Ranking 4 shapes of H₆⁵⁺

Shape I: Sites 1–6 are fixed at (0,0,0), (0,0,1), (0,1,0), (1,0,0), (1,1,0) and (1,1,1), in units of 3.5.
Shape II: Sites 1–6 are fixed at (0,0,1), (0,1,0), (0,1,1), (1,1,1), (1,2,1) and (2,1,1), in units of 3.5.
Shape III: Sites 1–6 are fixed at (0,0,0), (0,0,1), (1,0,1), (1,1,1), (2,1,0) and (2,1,1), in units of 3.5.
Shape IV: Sites 1–6 are fixed at (0,1,1), (1,0,0), (1,1,0), (1,1,1), (1,2,0) and (2,1,1), in units of 3.5.
Each site holds a proton. An electron in ℝ³ has H = −½Δ − Σ Zᵢ/rᵢ in atomic units, Zᵢ being the 6 charges and rᵢ its distances to them. How do I, II, III and IV rank by the ground energy E, and by E + U with the nuclear repulsion U?

Bounds are rounded outwards (lower ones down, upper ones up). Differences and the percentage come from the printed bounds.

First, each one's point group, its repulsion, and the upper bound from an atomic orbital exp(−Zᵢrᵢ) on the best site:
I (C₂v): U = 6/3.5 + 7/√24.5 + 2/√36.75 is in [3.458413, 3.458414]. Site 1 feels the potential 3/3.5 + 1/4.95 + 1/6.06 ≈ 1.22, and gives E ≤ −1.72.
II (C₁): U = 5/3.5 + 5/√24.5 + 1/√36.75 + 1/7 + 3/√61.25 is in [3.129864, 3.129865]. Site 4 feels the potential 3/3.5 + 2/4.95 ≈ 1.26, and gives E ≤ −1.75.
III (C₂): U = 5/3.5 + 4/√24.5 + 2/√36.75 + 2/√61.25 + 2/√73.5 is in [3.055443, 3.055444]. Site 3 feels the potential 2/3.5 + 2/4.95 + 1/6.06 ≈ 1.14, and gives E ≤ −1.63.
IV (D₂d): U = 5/3.5 + 4/√24.5 + 4/√36.75 + 2/7 is in [3.182236, 3.182237]. Site 3 feels the potential 3/3.5 + 2/4.95 ≈ 1.26, and gives E ≤ −1.75.

By Lieb's monotonicity theorem, E can't fall if none of the 15 distances shrinks. No matching of equal nuclei does that for any two of I, II, III and IV.

Write E = −k²/2. Relative to −½Δ + k²/2, each k/rᵢ has the eigenvalue 1/n on the nth shell of Sturmians (hydrogen orbitals with exponent k) about its site. Raising these to 1/(N+1) past shell N can only strengthen the attraction, and dropping them only weaken it, so finite matrices enclose E (Birman–Schwinger). The table has these enclosures, and how many of the 6 pairs they order.
N | I | II | III | IV | by E | by E+U | time
2 | [−3.56, −0.97] | [−3.56, −0.91] | [−3.56, −0.88] | [−3.56, −0.91] | 0 | 0 | 50 ms
4 | [−2.12, −1.58] | [−2.11, −1.42] | [−2.09, −1.33] | [−2.11, −1.47] | 0 | 0 | 70 ms
6 | [−1.931, −1.831] | [−1.88, −1.71] | [−1.82, −1.61] | [−1.90, −1.78] | 1 | 3 | 0.2 s
8 | [−1.903, −1.866] | [−1.837, −1.783] | [−1.765, −1.705] | [−1.868, −1.824] | 4 | 3 | 1.1 s

N = 8 leaves open I/IV, II/IV in E, and II/III, II/IV, III/IV in E + U. The ground state is invariant under its point group, and the same shells give a floor ρ under the second invariant level. So an invariant Gaussian trial function with variance σ² has Temple's E ≥ ⟨H⟩ − σ²/(ρ − ⟨H⟩).
I: 246 functions (7.3 s) give E ≤ ⟨H⟩ ≤ −1.888474 and σ² ≤ 2.86×10⁻⁵; with ρ = −1.63, E(I) ≥ −1.888474 − 2.86×10⁻⁵/0.258474 ≥ −1.88859.
II: 678 functions (15 s) give E ≤ ⟨H⟩ ≤ −1.816263 and σ² ≤ 2.54×10⁻⁵; with ρ = −1.71, E(II) ≥ −1.816263 − 2.54×10⁻⁵/0.106263 ≥ −1.81651.
III: 339 functions (8.1 s) give E ≤ ⟨H⟩ ≤ −1.740799 and σ² ≤ 2.20×10⁻⁵; with ρ = −1.57, E(III) ≥ −1.740799 − 2.20×10⁻⁵/0.170799 ≥ −1.74093.
IV: 142 functions (5.0 s) give E ≤ ⟨H⟩ ≤ −1.8501261 and σ² ≤ 2.05×10⁻⁵; with ρ = −1.48, E(IV) ≥ −1.8501261 − 2.05×10⁻⁵/0.3701261 ≥ −1.850182.

With the best bounds above, the differences in E are IV − I in [0.03829, 0.03847], II − IV in [0.03361, 0.03392] and III − II in [0.07533, 0.07572]. So I < IV < II < III. The widest enclosure is 0.17% of the least difference between I and III, 0.147544. The single orbitals wrongly put II below I and IV below I. The differences in E + U are III − II in [0.00091, 0.00130], IV − III in [0.01740, 0.01760] and I − IV in [0.23771, 0.23789]. So II < III < IV < I. II beats III although its nuclei repel more.